Ground-state bootstrap of a chain of quartic oscillators

On the whole of ℝ³, with ħ = 1, H = ½(p_x² + p_y² + p_z²) + V and
  V = 0.1(x⁴ + y⁴ + z⁴) + 0.25[(x − y)⁴ + (y − z)⁴].
Bound the ground energy E₀ on both sides.

Bounds, including derived ones, are rounded outwards (lower ones down, upper ones up). Widths and growth factors come from the printed numbers, and keep two significant digits.

Expanded, V = 0.35x⁴ − x³y + 1.5x²y² − xy³ + 0.6y⁴ − y³z + 1.5y²z² − yz³ + 0.35z⁴. The ground state is invariant under (x, y, z) → (−x, −y, −z) and (x, z) → (z, x). The partial derivatives of V are
  V_x = 1.4x³ − 3x²y + 3xy² − y³
  V_y = −x³ + 3x²y − 3xy² + 2.4y³ − 3y²z + 3yz² − z³
  V_z = −y³ + 3y²z − 3yz² + 1.4z³
Stationarity, ⟨[H, O]⟩ = 0, gives
  O = xp_x: ⟨p_x²⟩ = 1.4⟨x⁴⟩ − 3⟨x³y⟩ + 3⟨x²y²⟩ − ⟨xy³⟩
  O = yp_y: ⟨p_y²⟩ = −⟨x³y⟩ + 3⟨x²y²⟩ − 3⟨xy³⟩ + 2.4⟨y⁴⟩ − 3⟨y³z⟩ + 3⟨y²z²⟩ − ⟨yz³⟩
  O = xp_y − yp_x: −⟨x⁴⟩ + 1.6⟨x³y⟩ − 0.6⟨xy³⟩ − 3⟨xy²z⟩ + 3⟨xyz²⟩ − ⟨xz³⟩ + ⟨y⁴⟩ = 0
  O = yp_z − zp_y: ⟨x³z⟩ − 3⟨x²yz⟩ + 3⟨xy²z⟩ − ⟨y⁴⟩ + 0.6⟨y³z⟩ − 1.6⟨yz³⟩ + ⟨z⁴⟩ = 0
So E₀ = ⟨ε⟩, with ε = 1.05x⁴ − 3x³y + 4.5x²y² − 3xy³ + 1.8y⁴ − 3y³z + 4.5y²z² − 3yz³ + 1.05z⁴.

Every state has ⟨O†O⟩ ≥ 0, and the ground state also has ⟨O†[H, O]⟩ ≥ 0, as O cannot lower its energy. For O = ∂_x + W, with a polynomial W, these are ⟨P⟩ ≥ 0 and ⟨N⟩ ≥ 0, where
  P = xV_x + W² − W_x, N = ½V_xx − 2WV_x + 0.5|∇W|², and likewise in the other variables.

From below:
  O = ∂_x + x − 0.3y − 0.1z: P₁ = 1.4x⁴ − 3x³y + 3x²y² − xy³ + x² − 0.6xy − 0.2xz + 0.09y² + 0.06yz + 0.01z² − 1
  O = ∂_y − 0.3x + 1.3y − 0.3z: P₂ = −x³y + 3x²y² − 3xy³ + 2.4y⁴ − 3y³z + 3y²z² − yz³ + 0.09x² − 0.78xy + 0.18xz + 1.69y² − 0.78yz + 0.09z² − 1.3
  O = ∂_z − 0.1x − 0.3y + z: P₃ = −y³z + 3y²z² − 3yz³ + 1.4z⁴ + 0.01x² + 0.06xy − 0.2xz + 0.09y² − 0.6yz + z² − 1
  ε − 0.5P₁ − 0.5P₂ − 0.5P₃ = 0.35x⁴ − x³y + 1.5x²y² − xy³ + 0.6y⁴ − y³z + 1.5y²z² − yz³ + 0.35z⁴ − 0.55x² + 0.66xy + 0.11xz − 0.935y² + 0.66yz − 0.55z² + 1.65
This equals 1.11 + vᵀGv, where the positive pivots of G's Gaussian elimination show that it is a sum of squares:
  v = (z², yz, y², xz, xy, x², 1), G = [0.35, −0.5, 0.276, 0, 0.06, −0.032, −0.275; −0.5, 0.948, −0.5, −0.06, −0.012, 0.06, 0.33; 0.276, −0.5, 0.6, 0.012, −0.5, 0.276, −0.4675; 0, −0.06, 0.012, 0.064, −0.06, 0, 0.055; 0.06, −0.012, −0.5, −0.06, 0.948, −0.5, 0.33; −0.032, 0.06, 0.276, 0, −0.5, 0.35, −0.275; −0.275, 0.33, −0.4675, 0.055, 0.33, −0.275, 0.54], pivots ≈ 0.35, 0.23, 0.33, 0.048, 0.038, 0.057, 0.017
Hence E₀ ≥ 1.11.

From above:
  O = ∂_x + 2x − 0.2y − 0.1z: N₄ = −5.6x⁴ + 12.56x³y + 0.28x³z − 13.2x²y² − 0.6x²yz + 5.2xy³ + 0.6xy²z − 0.4y⁴ − 0.2y³z + 2.1x² − 3xy + 1.5y² + 2.025
  O = ∂_y − 0.2x + 2.5y − 0.2z: N₅ = −0.4x⁴ + 6.2x³y − 0.4x³z − 16.2x²y² + 1.2x²yz + 15.96xy³ − 2.4xy²z + 1.2xyz² − 0.4xz³ − 12y⁴ + 15.96y³z − 16.2y²z² + 6.2yz³ − 0.4z⁴ + 1.5x² − 3xy + 3.6y² − 3yz + 1.5z² + 3.165
  O = ∂_z − 0.1x − 0.2y + 2z: N₆ = −0.2xy³ + 0.6xy²z − 0.6xyz² + 0.28xz³ − 0.4y⁴ + 5.2y³z − 13.2y²z² + 12.56yz³ − 5.6z⁴ + 1.5y² − 3yz + 2.1z² + 2.025
  −ε − 0.25N₄ − 0.19N₅ − 0.25N₆ = 0.426x⁴ − 1.318x³y + 0.006x³z + 1.878x²y² − 0.078x²yz − 1.2824xy³ + 0.156xy²z − 0.078xyz² + 0.006xz³ + 0.68y⁴ − 1.2824y³z + 1.878y²z² − 1.318yz³ + 0.426z⁴ − 0.81x² + 1.32xy − 1.434y² + 1.32yz − 0.81z² − 1.61385
This equals −2.48 + vᵀGv:
  v = (z², yz, y², xz, xy, x², 1), G = [0.426, −0.659, 0.357, 0.003, −0.011, −0.017, −0.405; −0.659, 1.164, −0.6412, −0.028, 0.06, −0.011, 0.66; 0.357, −0.6412, 0.68, 0.018, −0.6412, 0.357, −0.717; 0.003, −0.028, 0.018, 0.034, −0.028, 0.003, 0; −0.011, 0.06, −0.6412, −0.028, 1.164, −0.659, 0.66; −0.017, −0.011, 0.357, 0.003, −0.659, 0.426, −0.405; −0.405, 0.66, −0.717, 0, 0.66, −0.405, 0.86615], pivots ≈ 0.43, 0.14, 0.33, 0.030, 0.015, 0.042, 0.030
Hence E₀ ≤ 2.48.

Give weight 1 to x, y and z and weight 2 to each momentum. Both conditions, for all O up to a total weight, and stationarity, for products of two such O, form a semidefinite program in the moments. Its least and greatest ⟨H⟩ bound E₀, and its duals are checked exactly. The width between the bounds is relative to the zero-point energy, E₀ − min V ≈ 1.62.

constraints | free moments | lower | upper | width | seconds
⟨V⟩ with position moments only | 13 | 0 | none | — | 0.03
weight 2, without ⟨O†[H, O]⟩ ≥ 0 | 12 | 1.21 | none | — | 0.03
weight 2 (13 operators) | 12 | 1.21 | 2.25 | 0.64 | 0.04
weight 3 (32 operators) | 32 | 1.6197 | 1.666 | 0.029 | 0.1
weight 4 (71 operators) | 65 | 1.623073 | 1.62364 | 3.5×10⁻⁴ | 0.9
weight 5 (140 operators) | 129 | 1.62309144 | 1.62309240 | 5.9×10⁻⁷ | 9
weight 6 (259 operators) | 225 | 1.62309153 | 1.62309155 | 1.2×10⁻⁸ | 76

Trial states give E₀ ≤ 1.84 (Hartree product) and E₀ ≤ 1.62309154 (24 oscillator states a variable). The bootstrap's upper bound passes the first at weight 3.

With constraints left out at weight 4, each bound's distance from the opposite end of the best interval, [1.62309153, 1.62309154], grows by the factor in brackets:

restriction | lower | upper
no product of two momenta | 1.62291 (×9.8) | 1.62374 (×1.2)
no O above weight 2 mixes three variables | 1.623056 (×1.9) | 1.62380 (×1.3)
⟨O†O⟩ only to weight 3 | 1.6201 (×160) | 1.636 (×24)
no O of weight 4 acts on x or z | 1.6203 (×150) | 1.662 (×71)
no O of weight 4 acts on y | 1.6218 (×70) | 1.646 (×42)

The same constraints bound other means. The further columns are uncertified.

mean of | certified at weight 4 | a loose optimum at weight 2, without ⟨O†[H, O]⟩ ≥ 0 | Hartree product state
x² | [0.45621, 0.45685] | 0.5823 | 0.35
y² | [0.39429, 0.39486] | 0.48 | 0.26
xy | [0.16212, 0.16263] | 0.18 | 0 within 10⁻⁴
xz | [0.09488, 0.09546] | 0.098 | 0 within 10⁻⁴
x⁴ | [0.5854, 0.5866] | 0.4239 | 0.33
p_x² | [0.65609, 0.65642] | 0.49 | 0.73

The loose optimum has ⟨x⁴⟩/⟨x²⟩² = 1.25, while the true ratio is in [2.804, 2.819]. The covariance of x and y is in [0.16212, 0.16263], so they are correlated. The variance of x is at least 0.456, so the dipole sum rule makes its polarizability at least 4 × 0.456² ≥ 0.831.